Raising a lower bound a few operators at a time: 3 electrons in 3 orbitals of the radical anion of selenium dioxide with its Se–O3 bond stretched to 2.25 Å

O₂Se⁻, the radical anion of selenium dioxide (SMILES O=[Se]=O, with its heavy atoms numbered from the left), with its Se–O3 bond stretched from 1.65 to 2.25 Å. Bond lengths in Å: O1–Se 1.65. We keep 3 electrons in 3 localized ROHF/def2-SVP orbitals of the doublet, and freeze the other 48. Filled in the mean field: 1 = σ(Se–O3). Half filled: 2 = π*(O1–Se). Empty: 3 = σ*(Se–O3).

Let a_p and b_p remove an up and a down electron from orbital p, and E_pq = a_p†a_q + b_p†b_q. Then H = Σ h_pq E_pq + ½ Σ (pq|rs) (E_pq E_rs − δ_qr E_ps) is defined by these rounded integrals, with h_pq = h_qp and (pq|rs) = (qp|rs) = (rs|pq). Any others are set to zero. That can drop small repulsion integrals. With that and the rounding, this H is only a model of the active space. Energies are in millihartree.
h11 = −980, h22 = −761, h33 = −603, h13 = −38
(11|11) = 462, (11|22) = 272, (11|33) = 438, (22|22) = 521, (22|33) = 241, (33|33) = 562
(12|12) = 7, (13|13) = 138, (23|23) = 5
(11|13) = −11, (22|13) = 52, (33|13) = −136
(12|23) = 5

E₀ is the lowest energy of this finite-basis H for N↑ = 2 up and N↓ = 1 down electrons. Write u_p = a_p†a_p and d_p = b_p†b_p for the occupations. ⟨H⟩ is linear in the moments, the expectation values of normal-ordered products, which make up the reduced density matrices (RDMs). As H is real, we can take the state to be real, so that a product and its adjoint have the same moment. Minimizing ⟨H⟩ over all values of the moments that meet a chosen set of necessary conditions is a semidefinite program, and gives a lower bound (the variational 2-RDM method, or bootstrap).

The N-representability conditions that we impose are:
- Sum rules: ⟨(N↑ − 2)X⟩ = ⟨(N↓ − 1)X⟩ = 0, where X is 1, a_p†a_q or b_p†b_q.
- Box bounds: a product of occupations has a moment between 0 and 1, and any other moment is within ±0.5.
- ⟨A†A⟩ ≥ 0 for each single operator A that is a product of one or two creators or annihilators.
- The square O†O has ⟨O†O⟩ ≥ 0 for every real combination O of the operators in a chosen basis, so that their moment matrix ⟨A†B⟩ is positive semidefinite. It has a block for each way of changing N↑ and N↓: a†a (with b†b and 1), a†b, b†a, aa, ba, bb, a†a†, a†b†, b†b†, a, b, a† and b†. Complete blocks give the P (pair), Q (hole pair) and G (particle–hole) conditions.

This H is small enough to diagonalize, so we do that first. To make a trial state, we take the main kets of the exact lowest state, and optimize and round their amplitudes. This trial state, which we don't normalize, gives an upper bound. In its kets, pq creates the singlet pair a_p†b_q† + a_q†b_p†, pp creates a_p†b_p†, and a lone p creates a_p†.
ψ = 50|11 2⟩ − 9|33 2⟩ − 2|13 2⟩
Its energy is U ≈ −1747.246, and its correlation energy, counted from its first ket, is 25. The orbitals hold 1.93, 1.00 and 0.07 electrons. By the gap we mean U minus the lower bound, and by a gain or loss a rise or fall of the lower bound. We also solve with complete blocks beforehand, and use that bound and E₀ to judge our progress and decide when to stop.

We start with an empty basis. The bound is then −2450.

At each step we look for single operators or small groups that would rule out the current minimizer, and shortlist them, mainly by cheap estimates that use ψ. We try each candidate by solving again, and keep the one that raises the bound most per operator. Those that we show or work through are picked afterwards: the winner, and a sample that favours large gains and violations. Choices are made before rounding, and ties or very near ties are broken arbitrarily. Gains, losses and computed bounds follow from the rounded gaps, so a very small gain or loss shows as zero. Moments, matrix entries, weights and other diagnostics are each rounded from unrounded values, so they can disagree in the last digits, or show as zero when small. Numbers are computed in floating point unless they are called proved. Proved bounds are rounded outwards, and the windows between them come from the printed numbers, as do percentages. By the minimizer we mean the optimal moments, taken near their analytic centre if they aren't unique.

The dual solution is a certificate: it writes ⟨H⟩ as the bound plus nonnegative terms, such as weighted squares. A term's slack is its value in ψ, so the slacks add up to the gap and show where the bound, or ψ, falls short. In a tight certificate, an operator's square can therefore have a large weight only if the operator nearly annihilates ψ. A certificate's split into squares isn't unique, so squares that we quote in different places can come from different splits. In tables, O combines the new operators, and perhaps some already in the basis, so that its square has a negative average at the minimizer.

Step 1. The gap is 703. We try 22 candidates, and show 8.
Terms with most slack, taking at most one from each block: 310(0.5 − ⟨u3b1†b3⟩) has 153; 276(0.5 + ⟨a1†b3†b1a3⟩) has 138.
The off-diagonal moments that lower the minimizer's energy most, relative to ψ, are ⟨a1†b3†b1a3⟩ = −0.5 (0.00 in ψ; coefficient 276 in ⟨H⟩, counting every term with this moment), ⟨d3a1†a3⟩ = 0.5 (0.01 in ψ; coefficient −272 in ⟨H⟩) and ⟨u3b1†b3⟩ = 0.5 (0.01 in ψ; coefficient −272 in ⟨H⟩).
add | O | ⟨O†O⟩ | in ψ | gain
u3, b1†b3 | u3 − b1†b3 | −1.0 | 0.05 | 155
a1†b1, a3†b3 | a1†b1 − a3†b3 | −1.0 | 0.01 | 138
a1†b3, a3†b3 | a1†b3 + a3†b3 | −1.0 | 0.02 | 127
b1†a1, b1†a3, b3†a3 | b3†a3 − 0.7 b1†a1 + 0.7 b1†a3 | −1.4 | <0.01 | 135
b1a1, b3a1, b1a3, b3a3 | b3a1 + b1a3 − b3a3 − 0.6 b1a1 | −4.4 | 0.24 | 566
b3a1, b1a3, b3a3 | b3a1 + b1a3 − b3a3 | −3.0 | 0.01 | 420
a1†b2†, a2†b1†, a2†b3† | a2†b1† + a2†b3† + 0.9 a1†b2† | −3.3 | 0.03 | 105
a1†b2†, a2†b1†, a2†b3†, a3†b2† | a1†b2† + 0.9 a2†b1† + 0.9 a2†b3† + 0.7 a3†b2† | −5.2 | 0.55 | 119
We keep b1a1, b3a1, b1a3 and b3a3. To see why b3a3 and b1a1 go together, note that b3a3|33 2⟩ = b1a1|11 2⟩. These kets have amplitudes −9 and 50 in ψ, so they cancel in b3a3 + 0.18 b1a1. Its square averages to 0 in ψ, against 0.031 for b3a3 alone. The new certificate has b1a1 in the square of b3a3 − 0.25 b1a3 − 0.22 b3a1 + 0.18 b1a1, with weight 787, and its cross terms with b1a1 supply all of the coefficient 276 of ⟨a1†b1†b3a3⟩ in ⟨H⟩.

Step 2. The gap is 136.9. We try 22 candidates, and show 8.
Terms with most slack: 66(0.5 + ⟨u2b1†b3⟩) has 31; 58(0.5 + ⟨d2a1†a3⟩) has 29.
Off the diagonal, the energy is lowered most by ⟨d2a1†a3⟩ = −0.5 (0.00 in ψ; coefficient 104 in ⟨H⟩), ⟨u2b1†b3⟩ = −0.5 (−0.03 in ψ; coefficient 104 in ⟨H⟩) and ⟨u2a1†a3⟩ = −0.5 (−0.03 in ψ; coefficient 94 in ⟨H⟩).
The minimizer has ⟨a1†a3⟩ = −0.5 (−0.03 in ψ; coefficient −76 in ⟨H⟩), ⟨u1⟩ = 1.00, ⟨u3⟩ = 0.03, ⟨d1⟩ = 0.97, ⟨u1d1⟩ = 0.97, ⟨u3d1⟩ = 0.00 and ⟨d1a1†a3⟩ = 0.00. For O = a1†b1† − a3†b1†,
⟨O†O⟩ = [1 − ⟨u1⟩ − ⟨d1⟩ + ⟨u1d1⟩] + [1 − ⟨u3⟩ − ⟨d1⟩ + ⟨u3d1⟩] − 2[⟨d1a1†a3⟩ − ⟨a1†a3⟩] = 0.00 + 0.00 − 1.00 = −1.00, against 0.05 in ψ.
Adding a1†b1† and a3†b1† would constrain ⟨a1†a3⟩, whose box-bound term has slack 15. They gain 57.3.
Other candidates:
add | O | ⟨O†O⟩ | in ψ | gain
a1†a3, d2 | a1†a3 + d2 | −1.0 | 0.03 | 53.3
a3†a1, d2 | d2 + 0.4 a3†a1 | −0.24 | 0.15 | 38.8
a1†b1, a1†b3, a2†b2 | a2†b2 − 0.9 a1†b1 − 0.9 a1†b3 | −2.2 | 0.04 | 36.5
a1†b2, a2†b1 | a1†b2 − a2†b1 | −1.0 | 0 | 7.0
b1†a1, b1†a3 | b1†a1 + b1†a3 | −1.0 | 0.05 | 53.6
b2a1, b3a2, b2a3 | b2a1 + b3a2 + b2a3 | −3.0 | 0.03 | 63.7
b2a2 | b2a2 + b1a3 | −1.0 | <0.01 | 21.8
We keep a1†b1† and a3†b1†.

Step 3. The gap is 79.6. We try 22 candidates, and show 12.
(a) The minimizer has ⟨a1†b3†b2a2⟩ = −0.5 (0.00 in ψ; coefficient 10 in ⟨H⟩), ⟨a2†b2†b3a3⟩ = −0.5 (0.00 in ψ; coefficient 10 in ⟨H⟩), ⟨u1d3⟩ = 0.03, ⟨u2d2⟩ = 0, ⟨u3d3⟩ = 0.03 and ⟨d3a1†a3⟩ = −0.03. For O = b2a2 + 0.7 b3a1 + 0.7 b3a3,
⟨O†O⟩ = ⟨u2d2⟩ + 0.49⟨u1d3⟩ + 0.49⟨u3d3⟩ + 1.4⟨a1†b3†b2a2⟩ + 1.4⟨a2†b2†b3a3⟩ + 0.98⟨d3a1†a3⟩ = 0.00 + 0.01 + 0.01 − 0.70 − 0.70 − 0.03 = −1.41, against 0.02 in ψ.
Adding b2a2 would constrain ⟨a1†b1†b2a2⟩, ⟨a1†b3†b2a2⟩, ⟨a2†b2†b1a3⟩ and ⟨a2†b2†b3a3⟩, whose box-bound terms have slack 7 + 5 + 5 + 5 = 22. It gains 21.9.
(b) The minimizer has ⟨u2b1†b3⟩ = −0.5 (−0.03 in ψ; coefficient 104 in ⟨H⟩), ⟨u2⟩ = 0.97, ⟨d3⟩ = 0.03 and ⟨d1d3⟩ = 0. For O = b1†b3 + 0.4 u2,
⟨O†O⟩ = [⟨d3⟩ − ⟨d1d3⟩] + 0.16⟨u2⟩ + 0.8⟨u2b1†b3⟩ = 0.03 + 0.16 − 0.40 = −0.21, against 0.17 in ψ.
Adding u2 and b1†b3 would constrain ⟨u2b1†b3⟩, whose box-bound term has slack 31. They gain 21.0.
(c) The minimizer has ⟨d1⟩ = 0.97, ⟨u2d1⟩ = 0.97, ⟨u2d3⟩ = 0 and ⟨b1†b3⟩ = −0.16. For O = a2†b1 − a2†b3,
⟨O†O⟩ = [⟨d1⟩ − ⟨u2d1⟩] + [⟨d3⟩ − ⟨u2d3⟩] − 2[⟨b1†b3⟩ − ⟨u2b1†b3⟩] = 0.00 + 0.03 − 0.68 = −0.65, against 0 in ψ.
Adding a2†b1 and a2†b3 would constrain ⟨u2b1†b3⟩, whose box-bound term has slack 31. They gain 19.4.
Gains from other candidates: u1, u2 and b1†b3 → 21.0; a1†a2, a2†a1 and b1†b2 → 14.0; a1†b2 and a2†b1 → 7.0; a2†b1 and a3†b2 → 5.0; a2†b2 and a3†b3 → 5.0; b1†a2 and b3†a2 → 21.7; a1†b2†, a2†b1† and a2†b3† → 31.2; a1†b3† → 21.1; a2†b2† → 12.0.
We keep b2a2, which takes a pair from π*(O1–Se).

Step 4. The gap is 57.7. We try 22 candidates, and show 9.
Terms with most slack: 66(0.5 + ⟨u2b1†b3⟩) has 31; 14(0.5 + ⟨a1†b2†b1a2⟩) has 7.
(a) The minimizer has ⟨u1b1†b3⟩ = 0.16 (−0.04 in ψ; coefficient −22 in ⟨H⟩), ⟨b1†b3⟩ = −0.16 (−0.03 in ψ; coefficient −76 in ⟨H⟩), ⟨u1⟩ = 0.98, ⟨d1⟩ = 0.97, ⟨d3⟩ = 0.03, ⟨u1d1⟩ = 0.96 and ⟨u1d3⟩ = 0.03. For O = a1†b1† − a1†b3†,
⟨O†O⟩ = [1 − ⟨u1⟩ − ⟨d1⟩ + ⟨u1d1⟩] + [1 − ⟨u1⟩ − ⟨d3⟩ + ⟨u1d3⟩] − 2[⟨u1b1†b3⟩ − ⟨b1†b3⟩] = 0.01 + 0.02 − 0.64 = −0.61, against 0.047 in ψ.
Adding a1†b3† gains 21.1.
(b) The minimizer has ⟨a1†b2†b1a2⟩ = −0.5 (0.00 in ψ; coefficient 14 in ⟨H⟩) and ⟨a1†b2†b3a2⟩ = −0.5 (0.00 in ψ; coefficient 10 in ⟨H⟩). For A = a1†b2†, B = a2†b1† and C = a2†b3†,
⟨A†A⟩ = 1 − ⟨u1⟩ − ⟨d2⟩ + ⟨u1d2⟩ = 0.02
⟨A†B⟩ = ⟨a1†b2†b1a2⟩ = −0.5, ⟨B†B⟩ = 1 − ⟨u2⟩ − ⟨d1⟩ + ⟨u2d1⟩ = 0.03
⟨A†C⟩ = ⟨a1†b2†b3a2⟩ = −0.5, ⟨B†C⟩ = −⟨b1†b3⟩ + ⟨u2b1†b3⟩ = −0.34, ⟨C†C⟩ = 1 − ⟨u2⟩ − ⟨d3⟩ + ⟨u2d3⟩ = 0
So O = A + 0.9B + 0.9C has ⟨O†O⟩ = −2.3, against 0.03 in ψ.
Adding a1†b2†, a2†b1† and a2†b3† would constrain ⟨u2b1†b3⟩, ⟨a1†b2†b1a2⟩ and ⟨a1†b2†b3a2⟩, whose box-bound terms have slack 31 + 7 + 5 = 43. They gain 31.2, though none of them helps alone.
(c) The minimizer has ⟨u2b1†b3⟩ = −0.5 (−0.03 in ψ; coefficient 104 in ⟨H⟩), ⟨u2d1⟩ = 0.97 and ⟨u2d3⟩ = 0.00. For O = a2†b1 − a2†b3,
⟨O†O⟩ = [⟨d1⟩ − ⟨u2d1⟩] + [⟨d3⟩ − ⟨u2d3⟩] − 2[⟨b1†b3⟩ − ⟨u2b1†b3⟩] = 0.00 + 0.03 − 0.68 = −0.65, against 0 in ψ.
Adding a2†b1 and a2†b3 would constrain ⟨u2b1†b3⟩, whose box-bound term has slack 31. They gain 19.4.
Gains from other candidates: a1†b3 and a2†b2 → 5.0; b1†a2 and b3†a2 → 21.0; b2a1, b1a2 and b3a2 → 33.1; b2a1 and b3a2 → 5.0; a2†b1†, a2†b3† and a3†b2† → 27.2; a3†b3† → 12.1.
We keep a1†b3†, which puts a pair into σ(Se–O3) and σ*(Se–O3). Since a1†b3† puts an electron into the nearly full σ(Se–O3), it nearly annihilates ψ, and its square averages to only 0.0015 there. The new certificate has a1†b3† in the square of a1†b3† − 0.33 a1†b1† − 0.21 a3†b1†, with weight 199.

Step 5. The gap is 36.6. We try 22 candidates, and show 11.
Slack in each block or other part of the certificate, leaving out any that rounds to zero: box bounds 22.0, single operators 0.2, ba 7.5, a†b† 6.9.
(a) The minimizer has ⟨a1†b2†b1a2⟩ = −0.5 (0.00 in ψ; coefficient 14 in ⟨H⟩), ⟨u2⟩ = 0.93, ⟨d2⟩ = 0.00, ⟨u1u2⟩ = 0.93 and ⟨d1d2⟩ = 0. For O = a1†a2 + b1†b2,
⟨O†O⟩ = [⟨u2⟩ − ⟨u1u2⟩] + [⟨d2⟩ − ⟨d1d2⟩] + 2⟨a1†b2†b1a2⟩ = 0.00 + 0.00 − 1.00 = −1.00, against 0.03 in ψ.
Adding a1†a2 and b1†b2 would constrain ⟨a1†b2†b1a2⟩, whose box-bound term has slack 7.0. They gain 7.0.
(b) The minimizer has ⟨b1†b3⟩ = −0.26 (−0.03 in ψ; coefficient −76 in ⟨H⟩) and ⟨a1†b1†b3a3⟩ = −0.26 (−0.17 in ψ; coefficient 276 in ⟨H⟩). For A = a1†b1†, B = a3†b1† and C = a3†b3†,
⟨A†A⟩ = 1 − ⟨u1⟩ − ⟨d1⟩ + ⟨u1d1⟩ = 0.00
⟨A†B⟩ = −⟨a1†a3⟩ + ⟨d1a1†a3⟩ = 0.00, ⟨B†B⟩ = 1 − ⟨u3⟩ − ⟨d1⟩ + ⟨u3d1⟩ = 0.00
⟨A†C⟩ = ⟨a1†b1†b3a3⟩ = −0.26, ⟨B†C⟩ = −⟨b1†b3⟩ + ⟨u3b1†b3⟩ = 0.26, ⟨C†C⟩ = 1 − ⟨u3⟩ − ⟨d3⟩ + ⟨u3d3⟩ = 0.93
So O = A − B + 0.5C has ⟨O†O⟩ = −0.29, against 0.076 in ψ.
Adding a3†b3† gains 14.4.
Gains from other candidates: a2†a1, a2†a3 and b2†b3 → 8.9; a2†a1 and b2†b3 → 4.3; a1†b1 and a2†b2 → 7.0; a1†b3 and a2†b2 → 5.0; a1†b3, a2†b2 and a3†b3 → 16.2; a2†b2 and a3†b3 → 5.0; b2a1, b3a2 and b2a3 → 20.4; b3a2 and b2a3 → 5.0; a1†b2†, a2†b1† and a2†b3† → 11.9.
We keep a3†b3†, which puts a pair into σ*(Se–O3). Note that a1†b1†|33 2⟩ = a3†b3†|11 2⟩. These kets have amplitudes −9 and 50 in ψ, so they cancel in a1†b1† + 0.18 a3†b3†. Its square averages to 0 in ψ, against 0.031 for a1†b1† alone. The new certificate has a3†b3† in the square of a1†b1† − 0.21 a1†b3† + 0.2 a3†b3† − 0.16 a3†b1†, with weight 297, and its cross terms with a3†b3† supply 119 of the coefficient 276 of ⟨a1†b1†b3a3⟩ in ⟨H⟩.

Step 6. The gap is 22.24. We try 22 candidates, and show 11.
Slack by part: box bounds 22.0, ba 0.2.
(a) The minimizer has ⟨a1†b2†b1a2⟩ = −0.5 (0.00 in ψ; coefficient 14 in ⟨H⟩) and ⟨a1†b2†b3a2⟩ = −0.5 (0.00 in ψ; coefficient 10 in ⟨H⟩). For A = a1†b2†, B = a2†b1†, C = a2†b3† and D = a3†b2†,
⟨A†A⟩ = 1 − ⟨u1⟩ − ⟨d2⟩ + ⟨u1d2⟩ = 0.03
⟨A†B⟩ = ⟨a1†b2†b1a2⟩ = −0.5, ⟨B†B⟩ = 1 − ⟨u2⟩ − ⟨d1⟩ + ⟨u2d1⟩ = 0
⟨A†C⟩ = ⟨a1†b2†b3a2⟩ = −0.5, ⟨B†C⟩ = −⟨b1†b3⟩ + ⟨u2b1†b3⟩ = 0, ⟨C†C⟩ = 1 − ⟨u2⟩ − ⟨d3⟩ + ⟨u2d3⟩ = 0
⟨A†D⟩ = −⟨a1†a3⟩ + ⟨d2a1†a3⟩ = 0.02, ⟨B†D⟩ = ⟨a2†b1†b2a3⟩ = −0.5, ⟨C†D⟩ = ⟨a2†b3†b2a3⟩ = −0.5, ⟨D†D⟩ = 1 − ⟨u3⟩ − ⟨d2⟩ + ⟨u3d2⟩ = 0.97
So O = A + 0.9B + 0.9C + 0.5D has ⟨O†O⟩ = −2.4, against 0.31 in ψ.
Adding a1†b2†, a2†b1†, a2†b3† and a3†b2† would constrain ⟨a1†b2†b1a2⟩, ⟨a1†b2†b3a2⟩, ⟨a2†b1†b2a3⟩ and ⟨a2†b3†b2a3⟩, whose box-bound terms have slack 7.0 + 5.0 + 5.0 + 5.0 = 22.0. They gain 21.69.
(b) The minimizer has ⟨a2†b3†b2a3⟩ = −0.5 (0.00 in ψ; coefficient 10 in ⟨H⟩), ⟨d2⟩ = 0.00, ⟨d3⟩ = 0.04, ⟨u2d2⟩ = 0.00 and ⟨u3d3⟩ = 0.03. For O = a2†b2 − a3†b3,
⟨O†O⟩ = [⟨d2⟩ − ⟨u2d2⟩] + [⟨d3⟩ − ⟨u3d3⟩] + 2⟨a2†b3†b2a3⟩ = 0.00 + 0.01 − 1.00 = −0.99, against less than 0.01 in ψ.
Adding a2†b2 and a3†b3 would constrain ⟨a2†b3†b2a3⟩, whose box-bound term has slack 5.0. They gain 5.00.
Gains from other candidates: a2†a1, a2†a3, b2†b1 and b2†b3 → 21.49; a2†a1, a2†a3 and b2†b3 → 9.95; a1†b1, a1†b3, a2†b2 and a3†b3 → 17.00; a1†b1 and a2†b2 → 7.00; a1†b3, a2†b2 and a3†b3 → 10.00; b2a1, b1a2, b3a2 and b2a3 → 21.57; a1†b2† and a2†b3† → 4.98; a1†b2†, a2†b3† and a3†b2† → 9.84; a2†b2† → 0.10.
We keep a1†b2†, a2†b1†, a2†b3† and a3†b2†.

With 13 operators added, the bound is −1747.792 and the gap is 0.546. We stop here, because little is left to gain in this way.

If a square averages to −v at the minimizer, forcing it up to zero should raise the bound by about kv²/2, where k is its stiffness. A new operator often gains more than that, since it allows other squares too. One extra solve gives the stiffness of every square: 1/k = gᵀ(∇²Φ)⁻¹g, where g is the gradient of that average with respect to the independent moments, and Φ = −μ Σ log det is the interior-point solver's barrier, summed over the blocks and scalar inequalities, at the central path's point with μ = gap/200. These estimates can be a poor guide, so we leave them out at steps where box bounds account for much of the gap, and out of a step's table, or its set of worked examples, if that has an estimate far above the gap.

To judge what completing one block would gain, we can add up kv²/2 over the negative eigenvectors that it would have at the last minimizer:
block | lowest eigenvalue | Σ kv²/2 | gain
a†a | −0.025 | 0.35 | 0.257
a†b | −0.030 | 0.62 | 0.257
b†a | 0 | 0 | 0.000
aa | 0.0016 | 0 | 0.000
ba | −0.017 | 0.083 | 0.111
bb | 0 | 0 | 0.000
a†a† | 0 | 0 | 0.000
a†b† | −0.025 | 0.17 | 0.146
b†b† | 0.0016 | 0 | 0.000
Completing every block, which gives all of P, Q and G, would leave a gap of 0.289. Adding the T1 and T2 conditions as well, ⟨O†O + OO†⟩ ≥ 0 for every cubic O, would leave 0.289.

To see which of the first 5 choices still matter, we take each out of the final basis in turn:
operators | gain when added | loss if removed now
b1a1, b3a1, b1a3, b3a3 | 566 | 163.1
a1†b1†, a3†b1† | 57.3 | 43.8
b2a2 | 21.9 | 21.85
a1†b3† | 21.1 | 0.160
a3†b3† | 14.4 | 15.88

Call an orbital full if it holds over 1.5 electrons in ψ, empty if under 0.5, and otherwise half-full. This is what the bound loses when a whole class of operators is taken out of the basis, leaving aside the constant and any linear operators:
takes electrons from | puts them into | operators | loss
full, full | – | 1 | 12.88
empty, full | – | 2 | 137.7
half-full, half-full | – | 1 | 21.85
empty, empty | – | 1 | 138.1
– | full, full | 1 | 27.40
– | full, half-full | 2 | 16.85
– | empty, full | 2 | 61.0
– | empty, half-full | 2 | 14.72
– | empty, empty | 1 | 15.88

For a proof in whole numbers, we take the conditions that we chose, and leave out operators or split blocks wherever that loses little. We then search for whole numbers near their sum-of-squares certificate for 20⟨H⟩, by lattice reduction and simulated annealing. Each Gram matrix Z below is given by its lower triangle. It is positive semidefinite, since in Gaussian elimination every pivot is positive, and so Σ Z_AB ⟨A†B⟩ ≥ 0.

b3a3: 9728
b1a3: −1386 5389
b3a1: −3893 2760 5288
b2a2: 100 100 100 4062
b1a1: 1493 103 −292 140 262
Pivots: 9728, 5192, 2793, 4055, 0.05

a1†b1†: 6651
a3†b1†: −1358 1663
a1†b3†: 1054 0 1590
a3†b3†: 1266 −352 138 249
Pivots: 6651, 1386, 1390, 0.05

a2†b1†: 2216
a2†b3†: 2022 2041
a1†b2†: 140 100 13
a3†b2†: 100 100 5 5
Pivots: 2216, 196, 0.23, 0.07

Sum rules: (N↑ − 2)(−7435 + 3292 u1 + 1880 a1†a3 + 2012 u2 + 2708 u3 + 1708 d1 − 1964 b1†b3 + 4774 d2 + 1263 d3) + (N↓ − 1)(−5654 + 619 u1 + 2070 a1†a3 + 1516 u2 − 2885 d1 + 1880 b1†b3 − 4161 d2 − 3448 d3)
Subtract the averages of all these from 20⟨H⟩. For example, these coefficients of 20⟨H⟩ split as follows:
⟨a1†a3⟩: −1520 = 2430 (a†b†) − 3950 (sum rules)
⟨b1†b3⟩: −1520 = −5448 (a†b†) + 3928 (sum rules)
⟨u1b1†b3⟩: −440 = −584 (ba) + 2108 (a†b†) − 1964 (sum rules)
⟨u2a1†a3⟩: 1880 = 1880 (sum rules)
⟨a1†b1†b3a3⟩: 5520 = 2986 (ba) + 2532 (a†b†) + 2 (remainder)
⟨d3a1†a3⟩: −5440 = −7786 (ba) + 276 (a†b†) + 2070 (sum rules)
⟨u2b1†b3⟩: 2080 = 4044 (a†b†) − 1964 (sum rules)
⟨u3b1†b3⟩: −5440 = −2772 (ba) − 704 (a†b†) − 1964 (sum rules)
The remainder is −34952 − 4⟨u1u2⟩ + 34⟨u1d2⟩ + 68⟨u2d2⟩ + 41⟨u3d2⟩ + 12346⟨d1d2⟩ + 12333⟨d1d3⟩ + 12329⟨d2d3⟩ + 2⟨a1†b1†b3a3⟩, which by the box bounds is at least −34957.
So E₀ ≥ −34957/20. The computed bound was −1747.792, so this shorter proof gives up 0.058.

With the trial state, we have proved −1747.850 ≤ E₀ ≤ −1747.246, a window of 0.604, or 2.4% of ψ's correlation energy. Our earlier diagonalization gave E₀ ≈ −1747.535, so the lower bound is off by 0.315 and the upper by 0.289.